Three bosons in a harmonic trap with a barrier, in one dimension

Three bosons (ħ = m = 1) move in the continuum on the whole line, in the potential v(x) = 0.25x² + 2 exp(−x²/0.25). They have the Gaussian repulsion w(r) = exp(−r²). E is the lowest level, and E′ the second level.

Bounds, including those on orbital energies and Onsager's cost, are rounded outwards (lower ones down, upper ones up). Tabulated gaps come from the printed numbers.

Cutting the line at ±6 with Neumann conditions can only lower E, and v ≥ 9.000 outside. With one, two or three particles out there, their repulsion dropped and the rest bounded as below, the energy is at least 2.023 + 9.000 = 11.023, 0.901 + 2 × 9.000 = 18.901 or 3 × 9.000 = 27.000. So a lower bound for |x| < 6 holds on the whole line, up to 11.023.

Inside the cuts, orbitals 1 to 5 have energies of at least 0.901, 1.158, 2.130, 2.590, 3.421. Dropping w gives E ≥ 3 × 0.901 = 2.703.

Onsager: w is positive definite, so the three particles with countercharges 0.9, 0.8 and 0.9 at −1.5, 0 and 1.5 have energy ≥ 0, self-terms included. In place of their repulsion, v gains 0.9w(|x + 1.5|) + 0.8w(|x|) + 0.9w(|x − 1.5|), at a cost of ½(3 + 0.9² + 0.8² + 0.9²)w(0) + 1.44w(1.5) + 0.81w(3) ≤ 2.782. The new levels inside the cuts give E ≥ 3 × 1.813 − 2.782 = 2.657, worse than dropping w.

A preliminary trial state gives E ≤ 3.52. Bazley's inequality w ≥ P[P(w + c)⁻¹P]⁻¹P − c holds for any projection P and shift c > 0. If P keeps the orbital products with energy under the cutoff 3.52 + 3c, all others stay at or above 3.52, and a finite matrix gives the bound. Projected singly, the pairs in the orbitals (1,1,1), even or odd under exchange, would trade means for harmonic means:
pair | number | ⟨w⟩ | 1/⟨1/(w + 0.2)⟩ − 0.2
(1,1) even | 3 | 0.362 | 0.156
First order is about 2.703 + 3 × 0.362 ≈ 3.789. The cutoff 4.12 keeps five states and gives 3.344. The best trial state's main configurations in the first eight orbitals have these uncertified weights.
orbitals | energy | in that matrix's lowest state | in the best trial state
(1,1,1) | 3 × 0.901 = 2.703 | 0.8509 | 0.8142
(1,2,2) | 0.901 + 2 × 1.158 = 3.217 | 0.1300 | 0.1423
(1,1,3) | 2 × 0.901 + 2.130 = 3.932 | 0.0190 | 0.0346
(1,3,3) | 0.901 + 2 × 2.130 = 5.161 | left out | 0.0028
(2,2,5) | 2 × 1.158 + 3.421 = 5.737 | left out | 0.0017
(2,3,4) | 1.158 + 2.130 + 2.590 = 5.878 | left out | 0.0013
(1,4,4) | 0.901 + 2 × 2.590 = 6.081 | left out | 0.0008
all others | – | 0.0001 | 0.0023

Rayleigh–Ritz with walls at ±6 gives upper bounds, and gaps are relative to w's effect, 0.812.
c | cutoff | Neumann states | lower | upper | gap | time
0.2 | 4.12 | 5 | 3.34 | 3.55 | 26% | 30 ms
0.7 | 5.62 | 14 | 3.484 | 3.534 | 6.2% | 30 ms
1.5 | 8.02 | 45 | 3.5119 | 3.5169 | 0.62% | 40 ms
3 | 12.52 | 174 | 3.51526 | 3.51555 | 0.036% | 60 ms
7 | 24.52 | 1020 | 3.5154656 | 3.5154687 | 0.00038% | 0.60 s
So 3.5154656 ≤ E ≤ 3.5154687. Even without w, the enclosures of the orbital energies would leave a gap of 1.8×10⁻⁶. The trial state has ⟨Σw⟩ ≈ 0.666 and largest natural occupations 2.688, 0.290, 0.017, 0.003.

The same method encloses the other states.
state | bound without w (inside the cuts) | main orbitals and weight | lower | upper | minus E
second level | 2.960 | (1,1,2), 49% | 3.9641914 | 3.9641948 | [0.4487227, 0.4487292]
third level | 3.217 | (1,2,2), 57% | 4.6644503 | 4.6644537 | [1.1489816, 1.1489881]

Other repulsions give:
w | E | E′ − E
0.1 exp(−r²) | [2.80910, 2.80911] | [0.30252, 0.30254]
0.25 exp(−r²) | [2.94929, 2.94930] | [0.36094, 0.36097]
0.5 exp(−r²) | [3.15648, 3.15649] | [0.41727, 0.41730]
1.5 exp(−r²) | [3.82862, 3.82864] | [0.45470, 0.45475]